Squares of differential operators for a position-dependent mass

(a) On the line, with p = −i d/dx, let H = 2px²p + p² + 4x⁴ − x. Enclose E₀, the infimum of ⟨H⟩.
(b) As in (a), with H = 2px²p + p² + 4x⁴ − 4x.
(c) As in (a), with H = 2px²p + p² + 4x⁴ − 6x.

Bounds are rounded outwards (lower ones down, upper ones up). Gaps and percentages come from the rounded numbers as printed.

(a) H is real, so take ψ real. Products are reduced by parts: ∫fψψ′ = −½∫f′ψ².

The squares
  4‖x²ψ + (1/10)ψ′ − (7/20)ψ‖² = ⟨(1/25)p² + 4x⁴ − (14/5)x² − (4/5)x + 49/100⟩
  2‖xψ′‖² = ⟨2px²p⟩
  (24/25)‖ψ′ + (5/3)xψ − (1/16)ψ‖² = ⟨(24/25)p² + (8/3)x² − (1/5)x − 1277/800⟩
  (2/15)‖xψ‖² = ⟨(2/15)x²⟩
add up to ⟨H − 177/160⟩, so E₀ ≥ 177/160 > 1.106.

Mixing xψ′ into the squares does better:
  4‖x²ψ + (7/10)xψ′ + (1/40)ψ′ + (1/5)ψ‖² = ⟨(49/25)px²p + (7/50)pxp + (1/400)p² + 4x⁴ − (34/5)x² − (1/5)x − 2/5⟩
  (1/25)‖xψ′ − (7/4)ψ′ − 5xψ + ψ‖² = ⟨(1/25)px²p − (7/50)pxp + (49/400)p² + x² − 7/20⟩
  (7/8)‖ψ′ + (18/7)xψ − (6/35)ψ‖² = ⟨(7/8)p² + (81/14)x² − (27/35)x − 1557/700⟩
  (1/70)‖xψ − ψ‖² = ⟨(1/70)x² − (1/35)x + 1/70⟩
These add up to ⟨H − 74/25⟩, so E₀ ≥ 74/25 = 2.96.

The state e^(−7x²/6) has ⟨px²p⟩ = 3/4, ⟨p²⟩ = 7/6, ⟨x⁴⟩ = 27/196 and ⟨x⟩ = 0, so E₀ ≤ 3/2 + 7/6 + 27/49 = 473/147 < 3.218.

So 2.960 ≤ E₀ ≤ 3.218, a gap of 11% of the height above the least value of H's Weyl symbol (2.43). Numerically (uncertified) E₀ ≈ 3.1312. On the same scale the lower bounds 1.106 and 2.960 miss it by 83% and 7.0%, and the upper by 3.6%.

(b) The squares
  4‖x²ψ + (3/10)ψ′ − (3/10)ψ‖² = ⟨(9/25)p² + 4x⁴ − (12/5)x² − (12/5)x + 9/25⟩
  2‖xψ′‖² = ⟨2px²p⟩
  (16/25)‖ψ′ + (15/8)xψ − (11/16)ψ‖² = ⟨(16/25)p² + (9/4)x² − (33/20)x − 359/400⟩
  (3/20)‖xψ + (1/6)ψ‖² = ⟨(3/20)x² + (1/20)x + 1/240⟩
add up to ⟨H − 8/15⟩, so E₀ ≥ 8/15 > 0.533.

Mixing xψ′ into the squares does better:
  4‖x²ψ + (2/3)xψ′ + (1/12)ψ‖² = ⟨(16/9)px²p + 4x⁴ − (22/3)x² − 7/36⟩
  (2/9)‖xψ′ + (1/2)ψ‖² = ⟨(2/9)px²p − 1/18⟩
  ‖ψ′ + (8/3)xψ − (2/3)ψ‖² = ⟨p² + (64/9)x² − (32/9)x − 20/9⟩
  (2/9)‖xψ − ψ‖² = ⟨(2/9)x² − (4/9)x + 2/9⟩
These add up to ⟨H − 9/4⟩, so E₀ ≥ 9/4 = 2.25.

The state e^(−5(x − 1/4)²/4) has ⟨px²p⟩ = 53/64, ⟨p²⟩ = 5/4, ⟨x⁴⟩ = 1273/6400 and ⟨x⟩ = 1/4, so E₀ ≤ 53/32 + 5/4 + 1273/1600 − 1 = 4323/1600 < 2.702.

So 2.250 ≤ E₀ ≤ 2.702, a gap of 13% of the height above the least value of H's Weyl symbol (3.53). Numerically (uncertified) E₀ ≈ 2.6402. On the same scale the lower bounds 0.533 and 2.250 miss it by 60% and 11%, and the upper by 1.8%.

(c) The squares
  4‖x²ψ + (7/20)ψ′ − (2/5)ψ‖² = ⟨(49/100)p² + 4x⁴ − (16/5)x² − (14/5)x + 16/25⟩
  2‖xψ′‖² = ⟨2px²p⟩
  (51/100)‖ψ′ + (40/17)xψ − (64/51)ψ‖² = ⟨(51/100)p² + (48/17)x² − (256/85)x − 506/1275⟩
  (32/85)‖xψ − (1/4)ψ‖² = ⟨(32/85)x² − (16/85)x + 2/85⟩
add up to ⟨H + 4/15⟩, so E₀ ≥ −4/15 > −0.27.

Mixing xψ′ into the squares does better:
  4‖x²ψ + (11/16)xψ′‖² = ⟨(121/64)px²p + 4x⁴ − (33/4)x²⟩
  (7/64)‖xψ′ + (16/7)xψ‖² = ⟨(7/64)px²p + (4/7)x² − (1/2)x⟩
  ‖ψ′ + (11/4)xψ − ψ‖² = ⟨p² + (121/16)x² − (11/2)x − 7/4⟩
  (13/112)‖xψ‖² = ⟨(13/112)x²⟩
These add up to ⟨H − 7/4⟩, so E₀ ≥ 7/4 = 1.75.

The state e^(−7(x − 1/3)²/6) has ⟨px²p⟩ = 95/108, ⟨p²⟩ = 7/6, ⟨x⁴⟩ = 4651/15876 and ⟨x⟩ = 1/3, so E₀ ≤ 95/54 + 7/6 + 4651/3969 − 2 = 8326/3969 < 2.10.

So 1.75 ≤ E₀ ≤ 2.10, a gap of 8.2% of the height above the least value of H's Weyl symbol (4.26). Numerically (uncertified) E₀ ≈ 2.017. On the same scale the lower bounds −0.27 and 1.75 miss it by 54% and 6.3%, and the upper by 1.9%.